A Schur complement for the five-state quantum Potts model on an open chain of three sites

The bonds ⟨ij⟩ are 1–2, 2–3. Each site has one of five colours. A bond with equal colours has energy J, and each change of one site's colour has amplitude −h. Enclose the lowest eigenvalue E₀ for
  (a) J = −3; h = 1
  (b) J = −1; h = 2
  (c) J = 4; h = 1

Bounds, including intermediate ones, are rounded outwards (lower ones down, upper ones up). Percentages come from the rounded numbers as printed.

(a) No off-diagonal element is positive, so by Perron–Frobenius some ground state is nonnegative and has every symmetry. Up to the site permutation (1 3), and renaming the colours, the amplitudes (with their weights) are ψ₁ on AAA (5), ψ₂ on AAB (40), ψ₃ on ABA (20), ψ₄ on ABC (60). The weight w counts the configurations that share an amplitude. H is symmetric for the squared norm Σ wψ², and ⟨H⟩ = Σ wψ(Hψ)/Σ wψ². On the amplitudes, H acts as
  (Hψ)₁ = −6ψ₁ − 8ψ₂ − 4ψ₃
  (Hψ)₂ = −ψ₁ − 7ψ₂ − ψ₃ − 6ψ₄
  (Hψ)₃ = −ψ₁ − 2ψ₂ − 3ψ₃ − 6ψ₄
  (Hψ)₄ = −4ψ₂ − 2ψ₃ − 6ψ₄

Single out ψ₂, which has the lowest diagonal entry. Call its index a, and write Hₐₖ for the coefficient of ψₖ in (Hψ)ₐ. The block Q of the other amplitudes has no positive off-diagonal element. So for any positive vector u, it exceeds the diagonal matrix of the ratios dₖ = (Qu)ₖ/uₖ by a sum of squares. Eliminating those amplitudes then proves H ≥ E, if E is below every dₖ and Σₖ HₐₖHₖₐ/(dₖ − E) ≤ Hₐₐ − E. With u = (1, …, 1) the ratios are −10, −10, −8, and E = −13.79 passes:
  8/(−10 + 13.79) + 2/(−10 + 13.79) + 24/(−8 + 13.79) ≤ 6.7837 ≤ −7 + 13.79 = 6.79.

With u = (2, 1, 1) the ratios are −8, −11, −8, and E = −13.56 passes:
  8/(−8 + 13.56) + 2/(−11 + 13.56) + 24/(−8 + 13.56) ≤ 6.5367 ≤ −7 + 13.56 = 6.56.

For an upper bound, ψ = (6, 4, 3, 3) has Hψ = (−80, −55, −41, −40) and ⟨H⟩ = (−2400 − 8800 − 2460 − 7200)/(180 + 640 + 180 + 540) = −149/11 ≤ −13.5454. Second-order perturbation theory, Hₐₐ − Σₖ HₐₖHₖₐ/(Hₖₖ − Hₐₐ), gives −7 − 8 − 1/2 − 24 = −39.5, provably too low.

Hence −13.56 ≤ E₀ ≤ −13.5454, a gap of 0.19% of the trial energy's depth below the best unsymmetrized configuration (at −6). Numerically (uncertified) E₀ ≈ −13.5485, so the lower bound has 79% of the slack.

(b) Now
  (Hψ)₁ = −2ψ₁ − 16ψ₂ − 8ψ₃
  (Hψ)₂ = −2ψ₁ − 9ψ₂ − 2ψ₃ − 12ψ₄
  (Hψ)₃ = −2ψ₁ − 4ψ₂ − 6ψ₃ − 12ψ₄
  (Hψ)₄ = −8ψ₂ − 4ψ₃ − 12ψ₄

Single out ψ₄. With u = (12, 11, 10) the ratios are −70/3, −13, −64/5, and E = −24.48 passes:
  96/(−13 + 24.48) + 48/(−64/5 + 24.48) ≤ 12.4720 ≤ −12 + 24.48 = 12.48.

With u = (20, 19, 18) the ratios are −122/5, −13, −112/9, and E = −24.42 passes:
  96/(−13 + 24.42) + 48/(−112/9 + 24.42) ≤ 12.4145 ≤ −12 + 24.42 = 12.42.

For an upper bound, ψ = (1, 1, 1, 1) has Hψ = (−26, −25, −24, −24) and ⟨H⟩ = (−130 − 1000 − 480 − 1440)/(5 + 40 + 20 + 60) = −122/5 = −24.4. Second-order perturbation theory gives −12 − 32 − 8 = −52, provably too low.

Hence −24.42 ≤ E₀ ≤ −24.4, a gap of 0.089% of the trial energy's depth below the best unsymmetrized configuration (at −2). Numerically E₀ ≈ −24.4165, so the upper bound has 83% of the slack.

(c) Now
  (Hψ)₁ = 8ψ₁ − 8ψ₂ − 4ψ₃
  (Hψ)₂ = −ψ₁ − ψ₃ − 6ψ₄
  (Hψ)₃ = −ψ₁ − 2ψ₂ − 3ψ₃ − 6ψ₄
  (Hψ)₄ = −4ψ₂ − 2ψ₃ − 6ψ₄

Single out ψ₄. With u = (1, …, 1) the ratios are −4, −2, −6, and E = −11.04 passes:
  24/(−2 + 11.04) + 12/(−6 + 11.04) ≤ 5.0359 ≤ −6 + 11.04 = 5.04.

With u = (4, 5, 7) the ratios are −9, −11/5, −5, and E = −10.84 passes:
  24/(−11/5 + 10.84) + 12/(−5 + 10.84) ≤ 4.8326 ≤ −6 + 10.84 = 4.84.

For an upper bound, ψ = (3, 4, 6, 6) has Hψ = (−32, −45, −65, −64) and ⟨H⟩ = (−480 − 7200 − 7800 − 23040)/(45 + 640 + 720 + 2160) = −7704/713 ≤ −10.8050. Second-order perturbation theory gives −6 − 4 − 4 = −14, provably too low.

Hence −10.84 ≤ E₀ ≤ −10.8050, a gap of 0.32% of the trial energy's depth below the best unsymmetrized configuration (at 0). Numerically E₀ ≈ −10.8086, so the lower bound has 90% of the slack.